XY tree of seven spins with a mode that stretches two bonds

With Pauli matrices X, Y, Z, and no cut-off on the quanta, whose energy is the unit,
H = h + a†a + gV(a + a†), g = 0.4,
h = X₁X₂ + Y₁Y₂ + X₂X₃ + Y₂Y₃ + X₂X₆ + Y₂Y₆ + X₂X₇ + Y₂Y₇ + X₃X₄ + Y₃Y₄ + X₄X₅ + Y₄Y₅,
V = X₂X₃ + Y₂Y₃ + X₄X₅ + Y₄Y₅.
Enclose the lowest energy E.

Bounds, which may include a small safety margin, are rounded outwards (lower ones down, upper ones up). Gaps come from the printed numbers.

h has the lowest level −7.539. With |A|² = A†A, dropping |a + gV|² leaves h − 0.16V² ≥ −9.250, where
V² = 4 − 2(Z₂Z₃ + Z₄Z₅) + 2(X₂X₃X₄X₅ + X₂X₃Y₄Y₅ + Y₂Y₃X₄X₅ + Y₂Y₃Y₄Y₅).
The bound ignores the commutators
C = [h, V] = 2i(X₁Z₂Y₃ − Y₁Z₂X₃ − X₂Z₃Y₄ + Y₂Z₃X₄ − Z₂X₃Y₆ + Z₂Y₃X₆ − Z₂X₃Y₇ + Z₂Y₃X₇ + X₃Z₄Y₅ − Y₃Z₄X₅),
D = [V, C] = −4(X₁X₂ + Y₁Y₂ + X₂X₆ + Y₂Y₆ + X₂X₇ + Y₂Y₇) − 8(X₃X₄ + Y₃Y₄) + 8(X₂Z₃Z₄X₅ + Y₂Z₃Z₄Y₅),
C†C = 40 − 8(Z₁Z₃ − X₁X₆ − Y₁Y₆ − X₁X₇ − Y₁Y₇ + Z₂Z₄ + Z₃Z₅ + Z₃Z₆ + Z₃Z₇ − X₆X₇ − Y₆Y₇) + 8(X₁X₂X₃X₄ + X₁Y₂X₃Y₄ + Y₁X₂Y₃X₄ + Y₁Y₂Y₃Y₄ − X₁Z₂Z₄X₅ − Y₁Z₂Z₄Y₅ + X₂X₃X₄X₅ + X₂Y₃X₄Y₅ + Y₂X₃Y₄X₅ + Y₂Y₃Y₄Y₅ + X₂X₃X₄X₆ + X₂Y₃X₄Y₆ + Y₂X₃Y₄X₆ + Y₂Y₃Y₄Y₆ + X₂X₃X₄X₇ + X₂Y₃X₄Y₇ + Y₂X₃Y₄X₇ + Y₂Y₃Y₄Y₇ − Z₂Z₄X₅X₆ − Z₂Z₄Y₅Y₆ − Z₂Z₄X₅X₇ − Z₂Z₄Y₅Y₇).

Eigenstates have ⟨[H, Va]⟩ = ⟨(C − V)a − gV²⟩ = 0. Adding cg times this and its adjoint turns the square into |a + g(1 − c)V − gcC|², and leaves h − g²[(1 + c²)V² − c(1 − c)D + c²C†C]. Its lowest level, a lower bound on E for any c, is at least −9.157 at c = 0.03, −9.118 at 0.05, −9.096 at 0.1, −9.185 at 0.15 and −9.389 at 0.2 (near the best of eleven values tried, 50 ms in all). For c = 0.1 the operator is
h − 0.1616V² + 0.0144D − 0.0016C†C = −0.7104 + 0.9424(X₁X₂ + Y₁Y₂ + X₂X₆ + Y₂Y₆ + X₂X₇ + Y₂Y₇) + 0.0128(Z₁Z₃ − X₁X₆ − Y₁Y₆ − X₁X₇ − Y₁Y₇ + Z₂Z₄ + Z₃Z₅ + Z₃Z₆ + Z₃Z₇ − X₆X₇ − Y₆Y₇) + X₂X₃ + Y₂Y₃ + X₄X₅ + Y₄Y₅ + 0.3232(Z₂Z₃ + Z₄Z₅) + 0.8848(X₃X₄ + Y₃Y₄) − 0.0128(X₁X₂X₃X₄ + X₁Y₂X₃Y₄ + Y₁X₂Y₃X₄ + Y₁Y₂Y₃Y₄ − X₁Z₂Z₄X₅ − Y₁Z₂Z₄Y₅ + X₂Y₃X₄Y₅ + Y₂X₃Y₄X₅ + X₂X₃X₄X₆ + X₂Y₃X₄Y₆ + Y₂X₃Y₄X₆ + Y₂Y₃Y₄Y₆ + X₂X₃X₄X₇ + X₂Y₃X₄Y₇ + Y₂X₃Y₄X₇ + Y₂Y₃Y₄Y₇ − Z₂Z₄X₅X₆ − Z₂Z₄Y₅Y₆ − Z₂Z₄X₅X₇ − Z₂Z₄Y₅Y₇) − 0.336(X₂X₃X₄X₅ + Y₂Y₃Y₄Y₅) − 0.3232(X₂X₃Y₄Y₅ + Y₂Y₃X₄X₅) + 0.1152(X₂Z₃Z₄X₅ + Y₂Z₃Z₄Y₅).

The adiabatic bound works with the coordinate q = (a + a†)/2 instead. The zero-point energy of an oscillator of frequency κ gives a†a ≥ (1 − κ²)q² − (1 − κ)/2, and what is left can be minimized at each q. The lowest level of h + 0.8qV is concave in q, so it lies above its chords, and its slope is at most 3.2 in size. At q = −2, −1.75, …, 2 it is at least −6.593, −6.259, −6.062, −6.001, −6.062, −6.259, −6.593, −7.032, −7.539, −8.093, −8.681, −9.294, −9.928, −10.578, −11.243, −11.919, −12.606. With κ = 0.15 the worst piece is −7.253 − 2.66q + 0.9775q² − 0.425, at q ≈ 1.361, so E ≥ −9.488. A finer and wider grid gives −9.486 at κ = 0.15, and a coherent state at q = 1.3125 gives E ≤ −9.019.

Ritz gives −8.287 with 1 quantum, −8.662 with 2, −8.965 with 4 and −9.04403 with 8. From below, E ≥ x if every 128×128 pivot Fₙ = h + n − x − (n + 1)g²VFₙ₊₁⁻¹V is positive, where a completed square shows Fₙ ≥ n/2 for large n. With that and Ritz at 25 quanta, E is in [−9.0448555, −9.0448554] (0.5 s). Relative to the shift from h's level (≈ 1.51) the gaps are 14% (square), 3.4% (commutator) and 29% (adiabatic).

uncertified means | h | V² | D | C†C
lowest level at c = 0 | −7.38 | 11.70 | 23.55 | 93.79
at c = 0.1 | −7.31 | 12.05 | 21.52 | 94.82
Ritz state, with ⟨a†a⟩ ≈ 1.7 | −7.27 | 12.11 | 20.95 | 94.81

As g varies, with the lower bounds on the left:
g | square | commutator (c) | adiabatic (κ) | E | coherent state
0.1 | −7.635 | −7.622 (0.1) | −7.835 (0.7) | [−7.616, −7.615] | −7.611
0.2 | −7.933 | −7.881 (0.1) | −8.210 (0.45) | [−7.862, −7.861] | −7.848
0.3 | −8.459 | −8.355 (0.1) | −8.732 (0.25) | [−8.320, −8.319] | −8.297
0.4 | −9.250 | −9.096 (0.1) | −9.486 (0.15) | [−9.045, −9.044] | −9.019
0.6 | −11.770 | −11.560 (0.05) | −11.956 (0.05) | [−11.492, −11.491] | −11.468
0.8 | −15.689 | −15.471 (0.05) | −15.902 (0.05) | [−15.418, −15.417] | −15.399